The equation of state of the ionic t–V model on a chain with four-rings and four sites per cell

Spinless fermions move on an infinite one-dimensional lattice with sites A, B, C and D in each cell. Each cell's bonds, with the far end's cell offset in brackets, are of four types:
  α: A–B
  β: B–D
  γ: C–D
  δ: A–B(1), B–A(1)
Coordination numbers are 3 for A, 4 for B, 1 for C, and 2 for D.

  H = Σ_bonds [−t T_ij + V n_i n_j] + Σ_sites ε n_i,

with T_ij = c†_i c_j + h.c. and n_i = c†_i c_i. Here t = 1 and V = 0.5; ε = 0.25 on A and D; ε = −0.25 on B and C. Let e(n) be the ground-state energy per site at n fermions per site. What do bounds on it prove about the chemical potential, the charge gap at n = 1/4 and phase separation?

Bounds are rounded outwards (lower ones down, upper ones up), and the lines' intercepts down. Percentages come from the printed numbers.

Lower bounds come from Anderson's argument. In a symmetry-averaged state equivalent terms have equal means, so one cell of H − μ Σ n_i has the same mean as any cluster operator h with the same total coefficient for each type of term. That mean is at least the lowest level of h over all particle numbers. The coefficients are optimized on the sites A0 A1 B1 C1 D1 A2, and then on A0 B0 A1 B1 C1 D1 A2 B2 C2 D2 A3 B3 B4, in 2 s a point. Sites are named by position, so B1 is site B of cell 1. Upper bounds are from matrix-product states of bond dimension up to 56. The gap between the two is given relative to the energy that the upper bound gains over uncorrelated sites, filled at random so as to minimize just the on-site terms.

At n = 1/4, with sites numbered from 1 as listed, the coefficients on six sites, at μ = −0.87, round to
  h = −T_23 − T_35 − T_45 − 2(T_13 + T_36)/2 + 0.5 n_2 n_3 + 0.5 n_3 n_5 + 0.5 n_4 n_5 + (n_1 n_3 + n_3 n_6)/2 + 0.75(n_1 + n_6)/2 + 0.37 n_2 + 0.62 n_3 + 0.62 n_4 + 1.12 n_5.
With 0, 1, 2, … fermions the lowest levels are about 0.00, −1.475, −1.475, −0.89, −0.34, 1.85, 5.98. The proved minimum gives e ≥ [−1.4752 − 0.87]/4 = −0.5863.

The table's other lower bounds, including all those on 13 sites, come from separate certificates that are not shown. Unless stated otherwise, what follows uses the better lower bound in each row. Each certificate holds at every density, as a line of slope μ below e(n).
n | lower bound, 6 sites | lower bound, 13 sites | upper bound | uncorrelated sites | gap | the better bound's line
1/8 | −0.3987 | −0.3303 | −0.3152 | −0.0313 | 5.3% | −0.1292 − 1.609n
1/4 | −0.5863 | −0.5046 | −0.4931 | −0.0625 | 2.7% | −0.2511 − 1.014n
3/8 | −0.6951 | −0.6096 | −0.5884 | −0.0938 | 4.3% | −0.4289 − 0.482n
1/2 | −0.6590 | −0.6172 | −0.6017 | −0.1250 | 3.3% | −1.0012 + 0.768n
7/12 | −0.5689 | −0.5190 | −0.4950 | 0 | 4.8% | −1.3474 + 1.42n
5/8 | −0.5063 | −0.4582 | −0.4356 | 0.0625 | 4.5% | −1.4007 + 1.508n
3/4 | −0.3001 | −0.2480 | −0.2352 | 0.2500 | 2.6% | −1.703 + 1.94n
5/6 | −0.1509 | −0.0348 | −0.0165 | 0.3750 | 4.7% | −2.4157 + 2.857n
7/8 | 0.0126 | 0.0869 | 0.1033 | 0.4375 | 4.9% | −2.5644 + 3.03n
Exactly, e(0) = 0 and e(1) = 0.625.

Since e is convex, its slopes on either side of n lie between those of any chords to a lower and a higher density. The best chords give:
  n = 1/8: μ ≥ (−0.3303 − 0)/0.125 ≥ −2.65 and μ ≤ (−0.4931 + 0.3303)/0.125 ≤ −1.30
  n = 1/4: μ ≥ (−0.5046 + 0.3152)/0.125 ≥ −1.52 and μ ≤ (−0.5884 + 0.5046)/0.125 ≤ −0.67
  n = 3/8: μ ≥ (−0.6096 + 0.4931)/0.125 ≥ −0.94 and μ ≤ (−0.6017 + 0.6096)/0.125 ≤ 0.07
  n = 1/2: μ ≥ (−0.6172 + 0.5884)/0.125 ≥ −0.24 and μ ≤ (−0.4356 + 0.6172)/0.125 ≤ 1.46
  n = 7/12: μ ≥ (−0.5190 + 0.6017)/(1/12) ≥ 0.99 and μ ≤ (−0.2352 + 0.5190)/(1/6) ≤ 1.71
  n = 5/8: μ ≥ (−0.4582 + 0.6017)/0.125 ≥ 1.14 and μ ≤ (−0.2352 + 0.4582)/0.125 ≤ 1.79
  n = 3/4: μ ≥ (−0.2480 + 0.4356)/0.125 ≥ 1.50 and μ ≤ (−0.0165 + 0.2480)/(1/12) ≤ 2.78
  n = 5/6: μ ≥ (−0.0348 + 0.2352)/(1/12) ≥ 2.40 and μ ≤ (0.1033 + 0.0348)/(1/24) ≤ 3.32
  n = 7/8: μ ≥ (0.0869 + 0.2352)/0.125 ≥ 2.57 and μ ≤ (0.625 − 0.0869)/0.125 ≤ 4.31
The charge gap at n = 1/4, the jump of the slope, is at most −0.67 + 1.52 = 0.85. Chords cannot show that it is positive.

If two densities coexist, e is linear between them. That rules out these pairs, and any that enclose them:
  0 and 1/4: mixed with weights 1/2 and 1/2, they have energy at least −0.2523, but e(1/8) ≤ −0.3152;
  1/8 and 3/8: mixed with weights 1/2 and 1/2, they have energy at least −0.4700, but e(1/4) ≤ −0.4931;
  1/4 and 1/2: mixed with weights 1/2 and 1/2, they have energy at least −0.5609, but e(3/8) ≤ −0.5884;
  3/8 and 7/12: mixed with weights 2/5 and 3/5, they have energy at least −0.5553, but e(1/2) ≤ −0.6017;
  1/2 and 3/4: mixed with weights 1/2 and 1/2, they have energy at least −0.4326, but e(5/8) ≤ −0.4356;
  5/8 and 5/6: mixed with weights 2/5 and 3/5, they have energy at least −0.2042, but e(3/4) ≤ −0.2352;
  5/6 and 1: mixed with weights 3/4 and 1/4, they have energy at least 0.1301, but e(7/8) ≤ 0.1033.

At a given μ the density minimizes e − μn. A line a + sn and a trial value Φ of e − μn then require a + (s − μ)n ≤ Φ.
  At μ = −0.5 the state with n = 3/8 reaches −0.4009, so n ≥ (−0.4009 + 0.2511)/(−1.014 + 0.5) ≥ 0.29 and n ≤ (−0.4009 + 1.0012)/(0.768 + 0.5) ≤ 0.48.
  At μ = 0 the state with n = 1/2 reaches −0.6017, so n ≥ (−0.6017 + 0.4289)/(−0.482) ≥ 0.35 and n ≤ (−0.6017 + 1.0012)/0.768 ≤ 0.53.
  At μ = 1 the state with n = 1/2 reaches −1.1017, so n ≥ (−1.1017 + 0.4289)/(−0.482 − 1) ≥ 0.45 and n ≤ (−1.1017 + 1.3474)/(1.42 − 1) ≤ 0.59.
  At μ = 2 the state with n = 3/4 reaches −1.7352, so n ≥ (−1.7352 + 1.4007)/(1.508 − 2) ≥ 0.67 and n ≤ (−1.7352 + 2.4157)/(2.857 − 2) ≤ 0.80.